The transverse-field Ising model on a 12-site fragment of the triangular lattice, at Γ = 0.5

With Pauli matrices on 12 sites, H = C − Γ Σ Xᵢ and C = Σ J ZᵢZⱼ over 19 bonds:
J = −1 on 1–3, 1–4, 2–5, 2–6, 3–4, 4–5, 4–7, 5–6, 5–7, 5–8, 6–8, 6–9, 7–8, 7–11, 8–9, 8–11, 9–10, 9–12, 10–12
Bound the lowest energy E₀.

Bounds are rounded outwards (lower ones down, upper ones up), and the values g(b) are rounded down before they are summed. Errors come from the printed bounds.

C is least, −19, in 2 configurations, such as all up. So −19 − 12×0.5 = −25 ≤ E₀ ≤ −19. Give each site half of its bonds' energy, of size at most ½Σ|J|. Xᵢ anticommutes with that, so E₀ ≥ −6×√(0.5² + 1²) − 4×√(0.5² + 2²) − 2×√(0.5² + 2.5²) ≥ −20.054.

No off-diagonal element is positive, so E₀ ≥ min Hψ/ψ over configurations, for any ψ > 0 (Barta). Take ψ = r^(C/2) with r = 0.56. If flipping site i raises C by 2bᵢ, then Hψ/ψ = Σ g(bᵢ) with g(b) = −b/2 − 0.5×0.56ᵇ, which is at least −2.528 at b = 5, −2.05 at 4, −1.588 at 3, −1.157 at 2, −0.78 at 1, −0.5 at 0, −0.393 at −1, −0.595 at −2, −1.348 at −3, −3.085 at −4, −6.579 at −5. The worst configuration at each value of C:
C | configurations | down spins of the worst | Hψ/ψ
−19 | 2 | {} | 2g(5) + 4g(4) + 6g(2) ≥ −20.198
−15 | 20 | {1} | 2g(5) + 3g(4) + 5g(2) + g(0) + g(−2) ≥ −18.086
−11 | 94 | {4} | g(5) + 2g(4) + g(3) + 5g(2) + 2g(0) + g(−4) ≥ −18.086
−9 | 32 | {5} | g(4) + g(3) + 8g(2) + g(0) + g(−5) ≥ −19.973
−7 | 280 | {1,9} | g(5) + g(4) + g(3) + 4g(2) + 3g(0) + g(−2) + g(−4) ≥ −15.974
−5 | 256 | {1,5} | g(4) + g(3) + 5g(2) + 3g(0) + g(−2) + g(−5) ≥ −18.097
−3 | 542 | {4,9} | 2g(3) + 4g(2) + 4g(0) + 2g(−4) ≥ −15.974
−1 | 704 | {4,8} | 5g(2) + g(1) + 4g(0) + g(−4) + g(−5) ≥ −18.229
1 | 660 | {2,4,9} | g(3) + 2g(2) + g(1) + 5g(0) + g(−2) + 2g(−4) ≥ −13.947
3 | 768 | {2,4,8} | 3g(2) + 5g(0) + g(−1) + g(−2) + g(−4) + g(−5) ≥ −16.623
5 | 450 | {1,2,7,9} | 2g(1) + 6g(0) + 2g(−2) + 2g(−4) ≥ −11.92
7 | 288 | {2,4,8,10} | 7g(0) + g(−1) + 2g(−2) + g(−4) + g(−5) ≥ −14.747
So Barta's bound is E₀ ≥ −20.198.

The eigenvector certifies −19.55054 ≤ E₀ ≤ −19.55053. It has mean X ≈ 0.18, and weight ≈ 0.89 on the 2 minima of C. Optimized Barta and Rayleigh bounds, with sizes counted after symmetry, and errors from that upper end relative to the 0.55053 that it gains below −19:
  log ψ ∝ C (1 parameter): −20.179 (114%) and −19.300 (46%)
  a weight per bond (9 parameters, 0.2 s): −19.632 (15%) and −19.436 (21%)
  + ZᵢZⱼ at distance 2 (18 parameters, 0.2 s): −19.596 (8.3%) and −19.514 (6.6%)
  + all ZᵢZⱼ (26 parameters, 0.1 s): −19.571 (3.7%) and −19.539 (2.1%)
  + any function of each bᵢ (33 parameters, 0.3 s): −19.5576 (1.3%) and −19.5481 (0.44%)
Minimizing ⟨H⟩ subject only to ⟨O†O⟩ ≥ 0 needs no enumeration. It gives −19.637 (16%; 83 moments) with O spanned by 1 and single Paulis, −19.637 (16%; 201 moments) with bond ZZ too and −19.55102 (0.089%; 1305 moments, 2 s) with all bond strings.

The two simple lower bounds at other fields, each retuned:
Γ | anticommutation ≥ | r | Barta ≥ | E₀ ≤
0.25 | −19.28 | 0.482 | −19.42 | −19.13
1 | −22.82 | 0.65 | −22.49 | −21.20
3 | −41.21 | 0.8347 | −39.80 | −38.09
10 | −121.71 | 0.9494 | −121.01 | −120.50